The saturation field of the extended Hubbard model on the hyperkagome lattice

Spin-½ electrons move on an infinite three-dimensional lattice with sites A, B, C, D, E and F in each cell. Each cell's bonds, with the far end's cell offset in brackets, are A–B, A–C, A–D, B–C, B–E, C–F, D–B(1,0,0), D–E(1,0,0), E–C(0,1,0), E–F(0,1,0), F–A(0,0,1), F–D(0,0,1). Each site has four bonds.

  H = Σ_bonds [−t T_ij + V q_i q_j] + Σ_sites (U/2) q_i²,

with T_ij = Σ_σ (c†_iσ c_jσ + h.c.) and q_i = n_i − 1. Here t = 1, V = 2 and U = 2. There is n = 1 electron per site. A field adds −ω times the total Sᶻ. What is the least ω = ω_c at which the state with all spins up is a ground state?

Bounds are rounded outwards (lower ones down, upper ones up), and Lanczos's values of Δ up. Percentages come from the printed bounds.

A lower bound on ω_c. The polarized state cannot hop, and is an eigenstate of H with energy 0 per site. If one flipped spin changes H by Δ, a dilute gas of them wins for ω < −Δ. Apply 3 S⁻_A − S⁻_B − 2 S⁻_C − 2 S⁻_D + 3 S⁻_E − S⁻_F, summed over the cells R with phase exp(ik·R) at k = (0, 0, 0). Lanczos's recursion from this state has the diagonal elements 0, 0, 1.4, 2353/1055, ≈1.8781 and squared couplings 12, 10, 8.44, ≈8.2946. Numbers marked ≈ are rounded from exact fractions, which the later steps use. Two vectors give Δ = −√(0 + 12) ≤ −3.4641, and further ones −4.4268, −4.6518 and −4.7100.
A larger basis has every configuration, up to translation, that H reaches in a few steps from a flip within one site. At k = (0, 0, 0) the proved bounds are:
steps | configurations | ω_c is at least
1 | 30 | 3.8729
2 | 78 | 4.5458
3 | 174 | 4.6864
4 | 366 | 4.7224
5 | 690 | 4.7386
The flip can also fall apart. A hole at k = (0, 0, 0) changes H by at most −1.0000, and a distant down electron at k = (0, 0, 0) by at most −3.0000, so ω_c ≥ 4, which is no better.

An upper bound. Spread the terms of one cell of H − ωSᶻ − μ Σ q_i over equivalent places in a cluster operator h. The whole is then a positive sum of symmetric copies of h, so if all spins up is lowest in each, it is an exact ground state. The table has the least ω for which this was proved, with each type of term's total shared equally and with the shares optimized. All sites are equivalent. Sites are named by position, so B100 is site B of cell (1,0,0).
row | sites | bonds | equal weights | optimized | excess over 4.7386 | seconds
(a) | A000 B000 | 1 | 11.545 | 11.545 | 144% | <0.1
(b) | A000 B000 C000 | 3 | 7.436 | 7.436 | 57% | <0.1
(c) | A000 B000 C000 D000 | 4 | 8.350 | 6.956 | 47% | 0.1
(d) | D000 A100 B100 C100 E100 | 6 | 7.532 | 6.257 | 32% | 0.2
(e) | A000 D000 B100 E100 C110 F110 | 7 | 7.955 | 6.193 | 31% | 0.7
(f) | D010 E100 A110 B110 C110 E110 F110 | 9 | 7.385 | 5.935 | 25% | 2

Row (a), with sites numbered from 1 as listed, has bonds 12. At ω = 11.55 and μ = 0, take
  h = −12 T_12 + 6(q_1² + q_2²)/2 + 24 q_1 q_2 − 69.3(Sᶻ_1 + Sᶻ_2)/2.
All spins up has −34.65. With Sᶻ lower by ½, 1, 3/2, … the lowest levels exceed that by about 8.33, 0.02, 42.98, 69.30. So ω_c ≤ 11.55. The table's 11.545 has a separate certificate, not shown, with less rounded coefficients.

Row (b) has bonds 12 13 23. At ω = 7.44 and μ = 0, take
  h = −12(T_12 + T_13 + T_23)/3 + 6(q_1² + q_2² + q_3²)/3 + 24(q_1 q_2 + q_1 q_3 + q_2 q_3)/3 − 44.64(Sᶻ_1 + Sᶻ_2 + Sᶻ_3)/3.
All spins up has −22.32. The levels exceed that by about 1.44, 0.009, 6.83, 14.89, 31.20, 44.64. So ω_c ≤ 7.44. The table's 7.436 has a separate certificate.

Row (c) has bonds 12 13 14 23. At ω = 6.96 and μ = −0.509, take
  h = −6.736(T_12 + T_13)/2 − 2.12 T_14 − 3.144 T_23 + 4.262 q_1² + 2.544(q_2² + q_3²)/2 − 0.806 q_4² + 15.941(q_1 q_2 + q_1 q_3)/2 + 2.652 q_1 q_4 + 5.407 q_2 q_3 + 1.04 q_1 + 2.441(q_2 + q_3)/2 − 0.427 q_4 − 15.138 Sᶻ_1 − 23.083(Sᶻ_2 + Sᶻ_3)/2 − 3.539 Sᶻ_4.
All spins up has −20.88. The levels exceed that by about 0.004, 0.006, 0.01, 2.62, 8.35, 16.29, 32.01, 41.76. So ω_c ≤ 6.96. The table's 6.956 has a separate certificate.

Row (d) has bonds 13 15 23 24 34 35. At ω = 6.26 and μ = 0.052, take
  h = −8.774(T_13 + T_23 + T_34 + T_35)/4 − 3.226(T_15 + T_24)/2 + 1.837(q_1² + q_2² + q_4² + q_5²)/4 + 4.163 q_3² + 18.622(q_1 q_3 + q_2 q_3 + q_3 q_4 + q_3 q_5)/4 + 5.378(q_1 q_5 + q_2 q_4)/2 − 0.137(q_1 + q_2 + q_4 + q_5)/4 − 0.175 q_3 − 24.05(Sᶻ_1 + Sᶻ_2 + Sᶻ_4 + Sᶻ_5)/4 − 13.51 Sᶻ_3.
All spins up has −18.78. The levels exceed that by about 0.02, 0.004, 0.006, 1.29, 3.79, 8.42, 12.30, 18.14, 29.63, 37.56. So ω_c ≤ 6.26. The table's 6.257 has a separate certificate.

Row (f) is best, and equal weights reach only 7.385. Result: 4.7386 ≤ ω_c ≤ 5.935. So no larger complex can lie more than 1.1964 per flip below the best of the trial states. The upper bound comes from row (f), by a separate certificate that is not shown.